The 4fπ level of ClNa²⁷⁺ at R = 2 bohr

An electron in ℝ³ has H = −½Δ − 17/r_A − 11/r_B in atomic units, with A and B fixed 2 apart. In ξ = (r_A+r_B)/2 and η = (r_B−r_A)/2, 4fπ has axial angular momentum m = 1, no node in ξ and 2 nodes in η. We enclose the 4fπ eigenvalue E.

Bounds are rounded outwards (lower ones down, upper ones up). Gaps and percentages come from the printed numbers, unless stated otherwise.

At R = 0 the level is the 4f state of charge 28, at −49/2. 2pπ, 3dπ and 4fπ never cross, so at large R they end at −289/8 (n = 2 on A), −289/18 (n = 3 on A) and −121/8 (n = 2 on B), 4fπ with parabolic numbers n₁ = 0, n₂ = 0. The multipole series −121/8 − 17/R + 102/(121R³) estimates −23.5, without proof.

With E = −(1/2)p², 2r_Ar_B(H−E) splits into
X = −∂(ξ²−1)∂ + 1/(ξ²−1) + p²(ξ²−1) − 56ξ on ξ > 1 and Y = −∂(1−η²)∂ + 1/(1−η²) + p²(1−η²) − 12η on |η| < 1.
Let α be X's lowest eigenvalue, and β Y's third. Both grow with p, and they cancel at the p of 4fπ. So any p and λ with α ≥ λ ≥ −β prove E ≥ −(1/2)p², and the reverse inequalities prove the reverse.

For a lower bound take p = 6.7 and λ = −36.3, and put ν = 56/2p = 280/67 and x = 13.4(ξ−1). Expand in Laguerre functions, f = √x e^(−x/2) Σ cₖLₖ⁽¹⁾(x), whose squared norms go as the binomials C(k+1,1). X is the diagonal 26.8(k+1) − ν(ν−1) − 56, plus D†D with D = x d/dx + x/2 − 213/67, minus 6.7/(x+26.8). D†D is a sum of squares that link neighbouring k. The last term is −1/4 plus more squares, since f²x/(x+26.8) is the minimum of (f−d)² + xd²/26.8 over a second series d with coefficients dₖ. Dropping the squares that reach k ≥ 2 can only lower X + 36.3. It leaves a diagonal tail ≥ 47.1 and this form, exact in the proof and rounded here:
−6.436c₀² + 40.73c₁² + (2.679c₀ + 2c₁)² + 0.25(c₀ − d₀)² + 0.5(c₁ − d₁)² + 0.01866(d₀ − d₁)².
Gaussian elimination, here and below on the exact form, gives the pivots 0.269 (d₀), 0.759 (c₀), 0.517 (d₁), 7.13 (c₁). Each negative one counts an eigenvalue under λ, and with no negative pivot, α ≥ −36.3.

On series Σ (2l+1)uₗPₗ⁽¹⁾(η) of associated Legendre functions, Y − 36.3 has the form Σ C(l+1,2)[(2l+1)(l²+l−48.3)uₗ² + 12(l+2)(uₗ−uₗ₊₁)² + 44.89(l+2)(l+3)(uₗ−uₗ₊₂)²/(2l+3)]. Dropping the squares that reach l ≥ 11 leaves a tail ≥ 83.7 and this symmetric 10×10 band matrix:
l | diagonal | to l+1 | to l+2 | pivot
1 | 4.836 | −36 | −107.7 | 4.84
2 | −69.73 | −144 | −384.8 | −338
3 | −15.06 | −360 | −897.8 | 235
4 | 631.8 | −720 | −1714 | −1125
5 | 2759 | −1260 | −2901 | 2972
6 | 7795 | −2016 | −4525 | 4051
7 | 17829 | −3024 | −6654 | 5331
8 | 35729 | −4320 | −9356 | 11863
9 | 52568 | −5940 | – | 20411
10 | 86560 | – | – | 61108
With 2 negative pivots, β ≥ 36.3 and E ≥ −(1/2)(6.7)² ≥ −22.45.

For an upper bound keep every square, but set the coefficients with k ≥ 2 or l ≥ 11 to zero, which can only raise α and β. At p = 6.65, λ = −36.2 and ν = 80/19, X + 36.2 gives
−6.968c₀² + 39.26c₁² + (2.711c₀ + 2c₁)² + 2(1.711c₁)² + 0.25(c₀ − d₀)² + 0.5(c₁ − d₁)² + 0.01880(d₀ − d₁)² + 0.05639d₁²,
which is about −5.0 at (d₀, c₀, d₁, c₁) = (4, 7, 0, −1), so α < −36.2. Y − 36.2 gives Σ C(l+1,2)[(2l+1)(l²+l−48.2)uₗ² + 12(l+2)(uₗ−uₗ₊₁)² + 44.2225(l+2)(l+3)(uₗ−uₗ₊₂)²/(2l+3)]:
l | diagonal | to l+1 | to l+2 | pivot
1 | 3.534 | −36 | −106.1 | 3.53
2 | −73.95 | −144 | −379.1 | −441
3 | −25.82 | −360 | −884.5 | 193
4 | 609.5 | −720 | −1688 | −1560
5 | 2719 | −1260 | −2857 | 2547
6 | 7730 | −2016 | −4458 | 3511
7 | 17729 | −3024 | −6555 | 2790
8 | 35584 | −4320 | −9217 | −14816
9 | 65063 | −5940 | – | 112743
10 | 110953 | – | – | 115169
With 3 negative pivots, β < 36.2 and E < −22.11.

Keeping N Laguerre and L Legendre terms, and tuning p, gives these bounds on E. The spreads are the distances between the two bounds on α, and on β, at the true p.
N | L | α spread | β spread | lower | upper | gap/(−E) | time
0 | 0 | – | – | −106 | none | – | 7 ms
2 | 4 | 0.07 | 25 | −51.5 | −19.1 | 145% | 8 ms
2 | 6 | 0.07 | 5 | −25.6 | −21.6 | 18% | 7 ms
2 | 8 | 0.07 | 1 | −22.92 | −22.25 | 3.0% | 8 ms
2 | 10 | 0.07 | 0.03 | −22.357 | −22.305 | 0.23% | 8 ms
3 | 12 | 7×10⁻⁵ | 0.0003 | −22.31074 | −22.31054 | 0.00090% | 8 ms
4 | 14 | 1×10⁻⁸ | 2×10⁻⁶ | −22.31056130 | −22.31056048 | 3.7×10⁻⁶% | 9 ms
The first row, with no squares, solves 4p + 28/p − 784/p² = 56.25. With long cuts but one whole group of squares omitted, the bound is −66.3 without p²(1−η²) (197% too low), −25.3 without 12(1−η) (13% too low), −25.3 without D†D (13% too low) and −22.322 without the differences of the dₖ (0.051% too low). The estimate −23.5 was 5.3% too low.

Uncertified, the eigenfunctions of X and Y for 4fπ have ⟨ξ⟩ = 1.186, ⟨ξ²⟩ = 1.423, ⟨η⟩ = 0.591 and ⟨η²⟩ = 0.445. So ⟨1/r_A⟩ = (1.186 + 0.591)/(1.423 − 0.445) = 1.82, ⟨1/r_B⟩ = (1.186 − 0.591)/(1.423 − 0.445) = 0.608. Their unrounded values give ⟨−½Δ⟩ = 15.3 and, by the virial theorem, dE/dR = 3.5.

Going through the components of 4f, cuts that reach a gap of 0.01% before rounding give:
level | ξ, η nodes | p | N | L | E
4fσ | 0, 3 | 7.1 | 3 | 12 | [−25.302, −25.301]
4fπ | 0, 2 | 6.7 | 3 | 11 | [−22.312, −22.310]
4fδ | 0, 1 | 5.6 | 3 | 9 | [−15.710, −15.707]
4fφ | 0, 0 | 5.3 | 3 | 8 | [−14.227, −14.225]
This proves 4fσ < 4fπ < 4fδ < 4fφ.